Sum-rule bounds on the π polarizability of NH₂CHCHCHCHCHCHNH₂

C₆H₁₀N₂ is the planar all-trans zigzag NH₂–CH–CH–CH–CH–CH–CH–NH₂, numbered 1 to 8 in that order. Its chain bonds lie in the yz plane at ±30° to +y, with the even atoms towards +z, and all its angles are 120°. Its bonds, and their symmetric copies, are N1–C2 = 1.38, C2–C3 = 1.37, C3–C4 = 1.45, C4–C5 = 1.37, N–H = 1.01 and C–H = 1.09 Å. Ĥ is the Coulomb Hamiltonian of 10 π electrons (50 more are frozen) in 8 orbitals: π₁² π₂² π₃² π₄² π₅² of Hartree–Fock (RHF) in cc-pVDZ, and the 3 virtual π combinations closest to the STO-3G space. Its rounded integrals define a finite-basis problem, not the continuum one. Energies are in Eh, with totals counted from E(RHF) = −341.883 Eh. The Fock levels are π₁ −0.491 (24% each on N1 and N8), π₂ −0.485 (30% each on N1 and N8), π₃ −0.404 (28% each on C4 and C5), π₄ −0.312 (25% each on C3 and C6), π₅ −0.208 (15% each on C4 and C5), π₆ 0.223 (22% each on C2 and C7), π₇ 0.347 (23% each on C2 and C7) and π₈ 0.440 (26% each on C4 and C5). Percentages are uncertified weights of orbitals on atoms and, below, of vectors in excitations i → a of the RHF determinant (only the largest are listed).

ψ is the lowest of 600 ¹Ag states (in C₂h). An excited state n, at ω above it, has strength s = |⟨n|Y|ψ⟩|², where Y sums the electrons' coordinates. Bound α_yy = 2Σs/ω, and likewise α_zz, in atomic units, from the sums m_k = Σsωᵏ, which are expectation values in ψ, and a sharp floor under ω. Bounds are rounded outwards. Widths are taken from the printed bounds; other table entries, intermediate steps and diagnostics use unrounded values.

Y takes ψ into 576 excited ¹Bu states, as 83% π₅ → π₆ and 7.4% π₄ → π₇. The lowest (87% π₅ → π₆) has ω ≥ Δ = 0.299. Both ψ and Δ come from an untimed diagonalization, and are then verified. The sums are m₀ = 10.5526, m₁ = 3.26330, m₂ = 1.04008 and m₃ = 0.353530. Putting every ω at Δ gives Unsöld's α_yy ≤ 2m₀/Δ = 21.105/0.299 ≈ 70.6. The mean is a₁ = m₁/m₀ = 0.30924, so by convexity α_yy ≥ 21.105/0.30924 ≈ 68.2. With the variance b₁² = m₂/m₀ − a₁² ≈ 0.002932, the worst case is a 2×2 matrix with elements a₁, b₁ and a* that has one level at Δ. That needs a* = 0.299 + 0.002932/(0.30924 − 0.299) ≈ 0.5853, so α_yy ≤ 21.105/(0.30924 − 0.002932/0.5853) ≈ 69.4. From m₃ the true element is a₂ ≈ 0.7217, and 21.105/(0.30924 − 0.002932/0.7217) ≈ 69.15 is a lower bound again. In general the sums through m_2k fix k Lanczos steps, and α_yy = 2m₀/(a₁ − b₁²/(a₂ − b₂²/…)). As the derivatives of 1/ω alternate in sign, this is too low when cut off after a_k (Gauss), and too high when closed by the a* that puts a pole at Δ (Radau):
k | a_k | b_k | a* | α_yy ≥ | ≤ | width/middle
1 | 0.3092 | 0.05415 | 0.5853 | 68.2 | 69.4 | 1.7%
2 | 0.7217 | 0.2623 | 0.8033 | 69.15 | 69.29 | 0.20%
3 | 1.159 | 0.3474 | 0.6386 | 69.239 | 69.258 | 0.027%

The 3 steps take 2 ms. At k = 2, Gauss puts the rounded strengths 10.38 at 0.302 and 0.17 at 0.729, and Radau 10.09 at 0.299, 0.43 at 0.506 and 0.03 at 1.030. The uncertified spectrum's main lines are 10.2 at 0.300 (87% π₅ → π₆), 0.0838 at 0.482 (51% π₄ → π₇) and 0.130 at 0.573 (23% π₅ → π₈). Radau's pole at Δ gives 97% of its bound, and the real level 98% of α_yy. The upper side has 25% of the unrounded slack. The oscillator strengths sum to 2m₁ = 6.53, against 10 active electrons.

Z takes ψ into 576 excited ¹Bu states, as 21% π₂ → π₇, 19% π₁ → π₈ and 18% π₃ → π₈. The lowest (87% π₅ → π₆) has ω ≥ Δ = 0.299. Here m₀ = 1.916, so α_zz ≤ 3.831/0.299 ≈ 12.9, and then:
k | a_k | b_k | a* | α_zz ≥ | ≤ | width/middle
1 | 0.5599 | 0.1178 | 0.3522 | 6.84 | 7.37 | 7.5%
2 | 0.5757 | 0.2917 | 0.6798 | 7.150 | 7.242 | 1.3%
3 | 1.039 | 0.4038 | 0.7532 | 7.204 | 7.222 | 0.25%

By each table's last row, the difference α_yy − α_zz lies in [62.017, 62.054], and its sign is settled at k = 1. At a frequency ν < 0.299, 2/ω becomes 1/(ω − ν) + 1/(ω + ν). At k = 3, the ν² coefficient of α_yy lies in [758.3, 760.3], and α_yy(ν) in:
ν | k = 1 | k = 2 | k = 3
0.09 | [74.5, 76.2] | [75.84, 76.07] | [75.985, 76.025]
0.18 | [103.2, 108.3] | [106.93, 107.91] | [107.50, 107.76]
0.27 | [287, 371] | [340, 369] | [354, 367]

Changing C2–C3 from 1.37 Å, with new orbitals:
C2–C3 | Δ | m₀ | a₁ | b₁ | α_yy at k = 1 | at k = 3
1.20 Å | 0.339 | 8.819 | 0.3588 | 0.0667 | [49.1, 50.3] | [50.134, 50.152]
1.50 Å | 0.267 | 11.98 | 0.2797 | 0.0571 | [85.6, 87.7] | [87.308, 87.348]
1.60 Å | 0.242 | 13.18 | 0.2601 | 0.0633 | [101.3, 104.9] | [104.226, 104.316]

So α_yy rises at each step from 1.20 Å to 1.60 Å.